Sum-rule bounds on the frontier π polarizability of acenaphthylene

Acenaphthylene, C₁₂H₈, has the SMILES C1=Cc2cccc3cccc1c23, whose order numbers its heavy atoms. It is held planar, with these (y, z) in Å and their images under y → −y: C1 (−0.68, −2.38), C3 (1.16, −0.99), C4 (2.39, −0.36), C5 (2.43, 1.07), C6 (1.28, 1.84), C7 (0, 1.22), C12 (0, −0.18). Hydrogens lie on the outer bisectors, with C–H = 1.09 Å. Ĥ is the Coulomb Hamiltonian of 8 of its 12 valence π electrons (72 electrons in all are frozen) in 9 orbitals: π₃² π₄² π₅² π₆² of Hartree–Fock (RHF) in 6-31G, and the lowest 5 of the 6 virtual π combinations closest to the STO-3G space. Its rounded integrals define a finite-basis problem, not the continuum one. Energies are in Eh, with totals counted from E(RHF) = −458.908 Eh. The Fock levels are π₃ −0.443 (18% each on C1 and C2), π₄ −0.319 (22% on C7), π₅ −0.299 (17% each on C11 and C3), π₆ −0.298 (24% each on C1 and C2), π₇ 0.118 (14% each on C6 and C8), π₈ 0.215, π₉ 0.297 (20% each on C1 and C2), π₁₀ 0.302 (16% each on C6 and C8) and π₁₁ 0.418 (16% each on C1 and C2). Percentages are uncertified weights of orbitals on atoms and, below, of vectors in excitations i → a of the RHF determinant (only the largest are listed).

ψ is the lowest of 2676 ¹A₁ states (in C₂v). An excited state n, at ω above it, has strength s = |⟨n|Y|ψ⟩|², where Y sums the electrons' coordinates. Bound α_yy = 2Σs/ω, and likewise α_zz, in atomic units, from the sums m_k = Σsωᵏ, which are expectation values in ψ, and a sharp floor under ω. Bounds are rounded outwards. Widths are taken from the printed bounds; other table entries, intermediate steps and diagnostics use unrounded values.

Y takes ψ into 2616 excited ¹B₂ states, as 35% π₄ → π₇, 29% π₅ → π₈ and 10% π₆ → π₉. The lowest (66% π₆ → π₇) has ω ≥ Δ = 0.224. Both ψ and Δ come from an untimed diagonalization, and are then verified. The sums are m₀ = 13.1590, m₁ = 5.27681, m₂ = 2.23954 and m₃ = 1.03783. Putting every ω at Δ gives Unsöld's α_yy ≤ 2m₀/Δ = 26.318/0.224 ≈ 118. The mean is a₁ = m₁/m₀ = 0.40100, so by convexity α_yy ≥ 26.318/0.40100 ≈ 65.6. With the variance b₁² = m₂/m₀ − a₁² ≈ 0.00939, the worst case is a 2×2 matrix with elements a₁, b₁ and a* that has one level at Δ. That needs a* = 0.224 + 0.00939/(0.40100 − 0.224) ≈ 0.277, so α_yy ≤ 26.318/(0.40100 − 0.00939/0.2770) ≈ 71.7. From m₃ the true element is a₂ ≈ 0.7305, and 26.318/(0.40100 − 0.00939/0.7305) ≈ 67.80 is a lower bound again. In general the sums through m_2k fix k Lanczos steps, and α_yy = 2m₀/(a₁ − b₁²/(a₂ − b₂²/…)). As the derivatives of 1/ω alternate in sign, this is too low when cut off after a_k (Gauss), and too high when closed by the a* that puts a pole at Δ (Radau):
k | a_k | b_k | a* | α_yy ≥ | ≤ | width/middle
1 | 0.4010 | 0.09689 | 0.2770 | 65.6 | 71.7 | 8.9%
2 | 0.7305 | 0.2869 | 0.4055 | 67.80 | 68.68 | 1.3%
3 | 0.8752 | 0.4551 | 0.6650 | 68.13 | 68.37 | 0.35%
4 | 1.261 | 0.5360 | 0.7062 | 68.228 | 68.294 | 0.097%
5 | 1.451 | 0.6764 | 0.8380 | 68.252 | 68.273 | 0.031%
6 | 1.579 | 0.7455 | 0.9746 | 68.2597 | 68.2669 | 0.011%

The 6 steps take 38 ms. At k = 2, Gauss puts the rounded strengths 12.25 at 0.375 and 0.91 at 0.757, and Radau 1.04 at 0.224, 11.77 at 0.401 and 0.35 at 0.912. The uncertified spectrum's main lines are 4.94 at 0.352 (47% π₅ → π₈), 1.67 at 0.393 (33% π₅ → π₁₀) and 3.92 at 0.407 (31% π₄ → π₉). Radau's pole at Δ gives 13% of its bound, but the real level only 0.13% of α_yy. The upper side has 47% of the unrounded slack. The oscillator strengths sum to 2m₁ = 10.6, against 8 active electrons, and Kirkwood's continuum formula 4m₀²/8 = 86.58 is no lower bound here: it exceeds the upper one.

Z takes ψ into 2675 excited ¹A₁ states, as 34% π₅ → π₇, 27% π₆ → π₁₀ and 22% π₄ → π₈. The lowest (73% π₅ → π₇) has ω ≥ Δ = 0.263. Here m₀ = 9.160, so α_zz ≤ 18.32/0.263 ≈ 69.7, and then:
k | a_k | b_k | a* | α_zz ≥ | ≤ | width/middle
1 | 0.4196 | 0.1044 | 0.3327 | 43.6 | 47.4 | 8.4%
2 | 0.6819 | 0.3442 | 0.6023 | 45.39 | 46.14 | 1.6%
3 | 0.8767 | 0.4204 | 0.9069 | 45.84 | 46.03 | 0.41%
4 | 1.280 | 0.5059 | 0.9494 | 45.957 | 45.998 | 0.089%

By each table's last row, the difference α_yy − α_zz lies in [22.2617, 22.3099], and its sign is settled at k = 1. At a frequency ν < 0.224, 2/ω becomes 1/(ω − ν) + 1/(ω + ν). At k = 6, the ν² coefficient of α_yy lies in [501.7, 503.7], and α_yy(ν) in:
ν | k = 1 | k = 2 | k = 6
0.067 | [67.5, 75.4] | [69.9, 71.3] | [70.597, 70.617]
0.13 | [73.3, 89.5] | [76.8, 80.3] | [78.11, 78.25]
0.2 | [87.3, 189.0] | [94.0, 124.6] | [98.8, 102.7]